Landau levels with both Rashba and Dresselhaus coupling

An electron in the continuum plane has H = ½π² + 0.6(σ_xπ_y − σ_yπ_x) + 0.1(σ_xπ_x − σ_yπ_y) + σ_z, with π = p + (−y, x) for a field B = 2, Pauli matrices σ and ħ = m = e = 1. With n the Landau index, the parity (−1)ⁿσ_z is conserved. Enclose E, the second Landau level of parity −1.

Bounds, including intermediate ones, are rounded outwards (lower ones down, upper ones up). Relative gaps come from the printed numbers.

The state (n, σ_z) has energy 2(n + ½) + σ_z. The Rashba term joins (n, ↑) to (n + 1, ↓), with the squared element 2·2·0.6²(n + 1) = 1.44(n + 1). The Dresselhaus term joins (n, ↓) to (n + 1, ↑), with 0.04(n + 1). The sector is a chain with energies aᵢ and bonds bᵢ from i to i + 1:
i | n, spin | aᵢ | bᵢ²
0 | 0, ↓ | 0 | 0.04
1 | 1, ↑ | 4 | 2.88
2 | 2, ↓ | 4 | 0.12
3 | 3, ↑ | 8 | 5.76
4 | 4, ↓ | 8 | 0.2
5 | 5, ↑ | 12 | 8.64
6 | 6, ↓ | 12 | 0.28
7 | 7, ↑ | 16 | 11.52

Cutting the chain gives upper bounds. For lower bounds, Cauchy–Schwarz trades each bond b of the tail for shifts −w and −b²/w of its two sites. If the tail then stays above ε, there are at most as many levels below ε as negative pivots dᵢ = aᵢ − ε − bᵢ²/dᵢ₊₁.

Keep 3 sites, with w alternating between 0.027 and 1.1 from b₂ on. Site 3 becomes 8 − 1.1 − 0.12/0.027 ≥ 2.455, and site 4 becomes 8 − 0.027 − 5.76/1.1 ≥ 2.736. Every two sites these rise by 1.0 and 1.4. At ε = 2.298:
  d₂ = 1.702 − 0.027 ≈ 1.675
  d₁ = 1.702 − 2.88/1.675 ≈ −0.01740299
  d₀ = −2.298 + 0.04/0.01740299 ≈ 0.00046
With one negative pivot, E ≥ 2.298. The plain cut at ε = 2.312 has
  d₂ = 1.688
  d₁ = 1.688 − 2.88/1.688 ≈ −0.01816
  d₀ = −2.312 + 0.04/0.01816 ≈ −0.11
With two negative pivots, E ≤ 2.312.

Keep 6 sites, with w alternating between 0.9 and 0.022 from b₅ on. Site 6 becomes 12 − 0.022 − 8.64/0.9 ≥ 2.3780000, and site 7 becomes 16 − 0.9 − 0.28/0.022 ≥ 2.3727272. Every two sites these rise by 0.80 and 0.36. At ε = 2.2987065:
  d₅ = 9.7012935 − 0.9 ≈ 8.801294
  d₄ = 5.7012935 − 0.2/8.801294 ≈ 5.67856957
  d₃ = 5.7012935 − 5.76/5.67856957 ≈ 4.6869535
  d₂ = 1.7012935 − 0.12/4.6869535 ≈ 1.675690515
  d₁ = 1.7012935 − 2.88/1.675690515 ≈ −0.017400957
  d₀ = −2.2987065 + 0.04/0.017400957 ≈ 0.000018
With one negative pivot, E ≥ 2.2987065. The plain cut at ε = 2.2987076 has
  d₅ = 9.7012924
  d₄ = 5.7012924 − 0.2/9.701292 ≈ 5.68067659
  d₃ = 5.7012924 − 5.76/5.68067659 ≈ 4.68732867
  d₂ = 1.7012924 − 0.12/4.68732867 ≈ 1.6756914643
  d₁ = 1.7012924 − 2.88/1.6756914643 ≈ −0.01740108347
  d₀ = −2.2987076 + 0.04/0.01740108347 ≈ −0.00000016
With two negative pivots, E ≤ 2.2987076.

In exact arithmetic, with gaps relative to the cyclotron energy 2:
sites | first w | lower | upper | relative gap | seconds
2 | 1.8 | 2.1 | 4.1 | 1.0 | 0.04
3 | 0.027 | 2.298 | 2.312 | 0.0070 | 0.03
4 | 1.1 | 2.2984 | 2.3010 | 0.0013 | 0.03
5 | 0.023 | 2.298706 | 2.298718 | 6.0e-6 | 0.04
6 | 0.9 | 2.2987065 | 2.2987076 | 5.5e-7 | 0.04
8 | 0.85 | 2.29870657491 | 2.29870657508 | 8.5e-11 | 0.03

The eigenstate's weights on sites 0 to 5 are about 0.0037, 0.4903, 0.5028, 0.0027, 4.9e-4 and 1.3e-6 (uncertified). They give ⟨σ_z⟩ ≈ −0.014.

The first three levels of each parity:
parity | level | lower | upper
+1 | 1 | 0.79082 | 0.79083
+1 | 2 | 3.16937 | 3.16938
+1 | 3 | 3.93798 | 3.93799
−1 | 1 | −0.01216 | −0.01215
−1 | 2 | 2.29870 | 2.29871
−1 | 3 | 5.46263 | 5.46264
The ground level has parity −1, and the first gap lies between 0.80297 and 0.80299, against 2 without spin–orbit coupling.